Bottom of the lowest band, from local energies, in a centred rectangular lattice with plane group c2mm

A particle in the infinite continuum has H = −∇² + V, where

V = −1.5 C₁ + 1.5 C₂
C₁ = cos x cos y
C₂ = cos 2y

The coordinates are the phases bᵢ·r of the conventional cell's reciprocal basis, so ∇² = ∂x² + 2∂y², with energies in units of ħ²b₁²/2m. Reciprocal vectors G = (h, j) have integer entries with h + j even, and |G|² = h² + 2j². Bound the least energy E₀, which is measured from V's mean.

Bounds are rounded outwards (lower ones down, upper ones up). Percentages come from the printed numbers.

Term by term V ≥ −(1.5×1 + 1.5×1) = −3, and subdividing the cell proves V ≥ v = −1.69. To improve on E₀ ≥ −1.69, write H = (∇ + ∇S)†·(∇ + ∇S) + ε, with S real and periodic. Here ε = V + ∇²S − |∇S|² is the local energy of exp(−S). The first term is nonnegative and annihilates exp(−S), so min ε ≤ E₀ ≤ max ε (Barta).

Build S from C₁ and C₂. Each symmetrized wave C below has −∇²C = tC, so its coefficient in ∇Cᵢ·∇Cⱼ is that in CᵢCⱼ times (tᵢ + tⱼ − t)/2.

wave | t | size at most
C₁ | 3 | 1
C₂ | 8 | 1
C₃ = cos 2x | 4 | 1
C₄ = cos 2x cos 2y | 12 | 1
C₅ = cos x cos 3y | 19 | 1
C₆ = cos 4y | 32 | 1

C₁² = 1/4 + (1/4) C₃ + (1/4) C₂ + (1/4) C₄, so |∇C₁|² = 3/4 + (1/4) C₃ − (1/4) C₂ − (3/4) C₄
C₁C₂ = (1/2) C₁ + (1/2) C₅, so ∇C₁·∇C₂ = 2 C₁ − 2 C₅
C₂² = 1/2 + (1/2) C₆, so |∇C₂|² = 4 − 4 C₆

For S = s₁C₁ + s₂C₂, ε has mean −0.75 s₁² − 4 s₂², and its terms include C₁ times −1.5 − 3 s₁ − 4 s₁s₂ and C₂ times 1.5 − 8 s₂ + 0.25 s₁².

The coefficients −0.5 and 0.1875 would make ∇²S cancel V. Tuned for a term-by-term estimate, S = −0.4 C₁ + 0.19 C₂ gives
ε = −0.2644 + 0.004 C₁ + 0.02 C₂ − 0.04 C₃ + 0.12 C₄ − 0.304 C₅ + 0.1444 C₆.
The waves add up to at most 0.6324 in size, so E₀ ≥ −0.897.

Tuned for the true minimum, S = −0.3 C₁ + 0.16 C₂ gives
ε = −0.1699 − 0.408 C₁ + 0.2425 C₂ − 0.0225 C₃ + 0.0675 C₄ − 0.192 C₅ + 0.1024 C₆.
Subdivision proves −0.452 ≤ ε ≤ 0.83 everywhere.

Since min ε is concave in S, it can be maximized numerically, and then proved by subdivision. The listed waves join S in order of their terms' sizes in the last ε above. The shortfall is measured from the upper end of −0.25754249 ≤ E₀ ≤ −0.25754248, which Ritz's method and a Schur complement give in 493 fully symmetric functions (the ground state is positive, so it has that symmetry).

waves in S | rounded coefficients of C₁, C₂ | E₀ ≥ | relative shortfall | time
C₁ and C₂ | −0.30, 0.16 | −0.446 | 73% | 22 ms
+ C₅, C₆ | −0.36, 0.19 | −0.341 | 32% | 30 ms
+ C₃, C₄ | −0.37, 0.18 | −0.287 | 11% | 57 ms
+ 6 more from the previous row's ε | −0.39, 0.19 | −0.2612 | 1.4% | 0.1 s
+ 12 more from the previous row's ε | −0.39, 0.19 | −0.257627 | 0.033% | 0.5 s
+ 24 more from the previous row's ε | −0.39, 0.19 | −0.2575435 | 0.00040% | 1.4 s

Add one wave to C₁ and C₂ and optimize again. C₃ with a rounded coefficient of −0.019 gives E₀ ≥ −0.384 (removing 33% of the shortfall), C₄ with 0.011 gives −0.436 (5.3%), C₅ with −0.0050 gives −0.428 (9.6%) and C₆ with 0.00078 gives −0.439 (3.7%).

Second-order perturbation theory gives −1.5²×(1/4)/3 − 1.5²×(1/2)/8 ≈ −0.3281, which is provably too low, by about 27% of |E₀|.